Is the CCSD density matrix that of any state? Singlet HSB with B–S at 2.6 Å, (10e, 9o)

The model geometry, chosen for the singlet, is Cs, with these bond lengths in Å: B–S 1.81; S–H 1.36. Angle: H–S–B 85°. From there B–S is set to 2.6 Å, the pieces moving rigidly. H is the Coulomb Hamiltonian of 10 electrons in the 9 natural orbitals of a ¹A′ CASSCF/cc-pVDZ solution, with 6 inner orbitals (5 a′, 1 a″) kept full. This finite model is defined by its integrals in double precision, and its lower bounds say nothing about the continuum.

Orbitals (Cs labels; main atomic weights):
1 (a′): S 3s
2 (a′): σ(S–H); S 3p 58%, H 1s 39%
3 (a″): S 3pπ
4 (a′): σ(B–S); S 3p 47%, B 2s 42%
5 (a′): σ*(B–S); B 2s 55%, S 3p 23%
6 (a′): σ*(B–S); B 2p 64%, S 3p 30%
7 (a″): B 2pπ
8 (a′): B 2p
9 (a′): σ*(S–H); H 1s 50%, S 3p 38%

The determinant Φ with occupations |222220000⟩ lies at −422.6373 hartree. E is H's lowest singlet eigenvalue, in millihartree (mEh) from there, and −E will be called the correlation energy. Which positivity conditions do the CCSD moments break, and does that take the CCSD energy below E?

Energy bounds are rounded outwards (lower ones down, upper ones up), and the Hartree–Fock, MP2, CCSD and CCSD(T) energies towards E. The bounds' gaps, and the percentages that follow, come from the printed numbers.

⟨H⟩ is linear in the one- and two-electron density matrices (the moments), so its minimum under conditions that every state obeys is a lower bound, here certified in interval arithmetic. The minimizing moments are called the optimum. With annihilators a, occupations n = a†a and their total N, ⟨B†B⟩ ≥ 0 for any linear combination B of monomials aa (D), a†a† (Q) or a†a (G). For aaa (T1) or a†aa (T2), the three-electron terms cancel in ⟨B†B + BB†⟩ ≥ 0. The moments are spin-invariant, and obey the sum rules ⟨X(N − 10)⟩ = ⟨XS_z⟩ = 0 for X = 1 or a†a.

Full CI (2,744 ¹A′ functions) gives a state Ψ with the leading weights |222220000⟩ 0.864, |222200020⟩ 0.019, |222202000⟩ 0.014, |221211100⟩ 0.013, |222022000⟩ 0.012, |222200200⟩ 0.012. Ψ proves E ≤ −97.944 and is numerically exact, so a lower bound's gap to that is its own slack. MP2, CCSD (iterated from the CISD amplitudes) and CCSD(T) are floating-point values for the same H, on the restricted Hartree–Fock solution that Φ relaxes to. Its HOMO–LUMO gap is 0.40 hartree. In mEh from Φ, it lies at −3.280, MP2 at −60.010, CCSD at −93.712 and CCSD(T) at −96.165.

The CCSD moments are symmetrized matrix elements between its left (Λ) and right states. They obey the sum rules and give its energy, but since the two states differ, squares need not be positive. Like the optima, they are uncertified. In this selection, n with no arrow counts both spins, and S is an orbital's spin.
rounded mean of | Ψ | CCSD | DQG+T1+T2 | DQG
n₁ | 1.997 | 1.997 | 1.997 | 1.995
n₂ | 1.972 | 1.973 | 1.972 | 1.967
n₃ | 1.965 | 1.988 | 1.963 | 1.939
n₄ | 1.921 | 1.927 | 1.921 | 1.903
n₅ | 1.858 | 1.868 | 1.856 | 1.827
n₆ | 0.110 | 0.093 | 0.111 | 0.120
n₇ | 0.079 | 0.058 | 0.082 | 0.107
n₈ | 0.068 | 0.067 | 0.070 | 0.103
n₉ | 0.029 | 0.029 | 0.030 | 0.039
a†₈↑a†₈↓a₅↓a₅↑ | −0.137 | −0.136 | −0.139 | −0.185
a†₆↑a†₆↓a₅↓a₅↑ | −0.112 | −0.115 | −0.113 | −0.117
a†₆↑a†₆↓a₄↓a₄↑ | −0.112 | −0.115 | −0.112 | −0.148
S₄·S₅ | −0.022 | −0.022 | −0.023 | −0.011
S₃·S₇ | −0.020 | −0.007 | −0.021 | −0.028

An eigenvalue is the least value of a condition's mean square over B with coefficients of norm 1. For the CCSD moments:
condition | eigenvalue | its operator B
D | −0.00028 | 0.69 a₈↓a₈↑ − 0.61 a₆↓a₆↑ + 0.26 a₇↓a₇↑ + 0.13 a₉↓a₉↑ + 0.12 a₅↓a₄↑ + …
Q | −0.00028 | 0.90 a†₄↑a†₄↓ − 0.25 a†₄↑a†₅↓ + 0.25 a†₄↓a†₅↑ + 0.15 a†₃↑a†₃↓ + 0.13 a†₆↑a†₆↓ + …
G | −0.00090 | 0.68 a†₃↑a₇↑ + 0.68 a†₃↓a₇↓ − 0.14 a†₅↑a₆↑ − 0.14 a†₅↓a₆↓ + …
T1 | −0.00052 | 0.65 a₇↓a₆↑a₃↑ − 0.61 a₇↑a₆↑a₃↓ + 0.23 a₇↓a₇↑a₅↑ − 0.22 a₇↓a₇↑a₄↑ + 0.15 a₉↑a₆↑a₂↓ + …
T2 | −0.0011 | 0.30 n₆↑a₅↑ + 0.30 n₈↓a₅↑ + 0.30 n₈↑a₅↑ − 0.28 a†₅↓a₄↓a₄↑ − 0.27 n₆↑a₄↑ + …

CCSD violates D, for example on orbitals 3 [S 3pπ], 7 [B 2pπ] and 8 [B 2p]. Take B₁ = a₈↑a₃↑ and B₂ = a₈↑a₇↑.
rounded mean of | Ψ | CCSD
B₁†B₁ = n₃↑n₈↑ | 0.033578 | 0.033334
B₂†B₂ = n₇↑n₈↑ | 0.000603 | 0.000012
B₁†B₂ = n₈↑a†₃↑a₇↑ | −0.000290 | −0.001229
In the last column the cross term's size exceeds the Cauchy–Schwarz limit √(0.033334×0.000012) = 0.000632. For B = B₁ + 18B₂, ⟨B†B⟩ = 0.033334 + 324×0.000012 − 36×0.001229 = −0.007022, against 0.218510 in Ψ.

CCSD violates Q, for example on orbitals 3 [S 3pπ], 4 [σ(B–S)], 6 [σ*(B–S)] and 7 [B 2pπ]. Take B₁ = a†₆↑a†₇↑ and B₂ = a†₃↑a†₄↑.
rounded mean of | Ψ | CCSD
B₁†B₁ = (1−n₆↑)(1−n₇↑) = 1 − n₆↑ − n₇↑ + n₆↑n₇↑ | 0.91423 | 0.92621
B₂†B₂ = (1−n₃↑)(1−n₄↑) = 1 − n₃↑ − n₄↑ + n₃↑n₄↑ | 0.00351 | 0.00071
B₁†B₂ = a₇↑a₆↑a†₃↑a†₄↑ = a†₃↑a†₄↑a₇↑a₆↑ | −0.03995 | −0.02624
In the last column the cross term's size exceeds the Cauchy–Schwarz limit √(0.92621×0.00071) = 0.02564. For B = B₁ + 32B₂, ⟨B†B⟩ = 0.92621 + 1024×0.00071 − 64×0.02624 = −0.02611, against 1.95167 in Ψ.

CCSD violates T1, for example on orbitals 3 [S 3pπ], 4 [σ(B–S)], 5, 6 [σ*(B–S)], 7 [B 2pπ] and 9 [σ*(S–H)]. Take B₁ = a₉↑a₇↑a₆↑, B₂ = a₉↑a₇↑a₅↑, B₃ = a₉↑a₇↑a₄↑ and B₄ = a₉↑a₆↑a₃↑ (braces are anticommutators).
rounded mean of | Ψ | CCSD
{B₁†, B₁} = n₆↑n₇↑n₉↑ + (1−n₆↑)(1−n₇↑)(1−n₉↑) = 1 − n₆↑ − n₇↑ − n₉↑ + n₆↑n₇↑ + n₆↑n₉↑ + n₇↑n₉↑ | 0.90138 | 0.91215
{B₂†, B₂} = n₅↑n₇↑n₉↑ + (1−n₅↑)(1−n₇↑)(1−n₉↑) | 0.04864 | 0.04773
{B₃†, B₃} = n₄↑n₇↑n₉↑ + (1−n₄↑)(1−n₇↑)(1−n₉↑) | 0.02888 | 0.02880
{B₄†, B₄} = n₃↑n₆↑n₉↑ + (1−n₃↑)(1−n₆↑)(1−n₉↑) | 0.00983 | 0.00380
{B₁†, B₂} = [n₇↑n₉↑ − (1−n₇↑)(1−n₉↑)]a†₆↑a₅↑ = −(1 − n₇↑ − n₉↑)a†₆↑a₅↑ | −0.00363 | −0.01664
{B₁†, B₃} = [n₇↑n₉↑ − (1−n₇↑)(1−n₉↑)]a†₆↑a₄↑ = −(1 − n₇↑ − n₉↑)a†₆↑a₄↑ | 0.00333 | 0.01310
{B₁†, B₄} = −[n₆↑n₉↑ − (1−n₆↑)(1−n₉↑)]a†₇↑a₃↑ = (1 − n₆↑ − n₉↑)a†₇↑a₃↑ | 0.01073 | −0.01817
{B₂†, B₃} = [n₇↑n₉↑ − (1−n₇↑)(1−n₉↑)]a†₅↑a₄↑ = −(1 − n₇↑ − n₉↑)a†₅↑a₄↑ | −0.00576 | −0.00545
{B₂†, B₄} = [n₉↑ + (1−n₉↑)]a†₅↑a†₇↑a₆↑a₃↑ = a†₅↑a†₇↑a₆↑a₃↑ | −0.01409 | −0.00842
{B₃†, B₄} = [n₉↑ + (1−n₉↑)]a†₄↑a†₇↑a₆↑a₃↑ = a†₄↑a†₇↑a₆↑a₃↑ | 0.01323 | 0.00804
For B = B₁ + 5B₂ − 8B₃ + 31B₄, the last column gives ⟨B†B + BB†⟩ = 0.91215 + 25×0.04773 + 64×0.02880 + 961×0.00380 − 10×0.01664 − 16×0.01310 − 62×0.01817 + 80×0.00545 − 310×0.00842 − 496×0.00804 = −0.06418, against 3.51883 in Ψ.

The lower bounds L are:
conditions | L | gap over −E | seconds
DQ | −1722.891 | 1659% | 0.6
DQG | −113.204 | 16% | 0.7
DQG+T1 | −106.639 | 8.9% | 1.5
DQG+T1+T2 | −98.468 | 0.53% | 14
Each comes with an identity ⟨H⟩ − L = a sum of squares, which holds for any moments that obey the sum rules. Split by condition, the certificates found give, in mEh:
certificate | moments | D | Q | G | T1 | T2 | rounding | ⟨H⟩ − L
DQ | Ψ | 133.271 | 1491.675 | – | – | – | 0.001 | 1624.947
DQ | CCSD | 133.043 | 1496.136 | – | – | – | 0.000 | 1629.179
DQG | Ψ | 0.668 | 4.761 | 9.830 | – | – | 0.001 | 15.260
DQG | CCSD | 0.642 | 5.627 | 13.223 | – | – | 0.000 | 19.492
DQG+T1 | Ψ | 0.041 | 2.159 | 3.240 | 3.255 | – | 0.000 | 8.695
DQG+T1 | CCSD | 0.073 | 2.983 | 6.356 | 3.516 | – | −0.001 | 12.927
DQG+T1+T2 | Ψ | 0.012 | 0.036 | 0.043 | 0.000 | 0.432 | 0.001 | 0.524
DQG+T1+T2 | CCSD | 0.049 | 0.216 | 0.235 | 0.000 | 4.257 | −0.001 | 4.756

CCSD is at least 4.232 mEh above E (about 4.3% of −E), although no state has its moments. CCSD(T) is at least 1.779 mEh above E (about 1.8% of −E). MP2 is at least 37.934 mEh above E (about 39% of −E).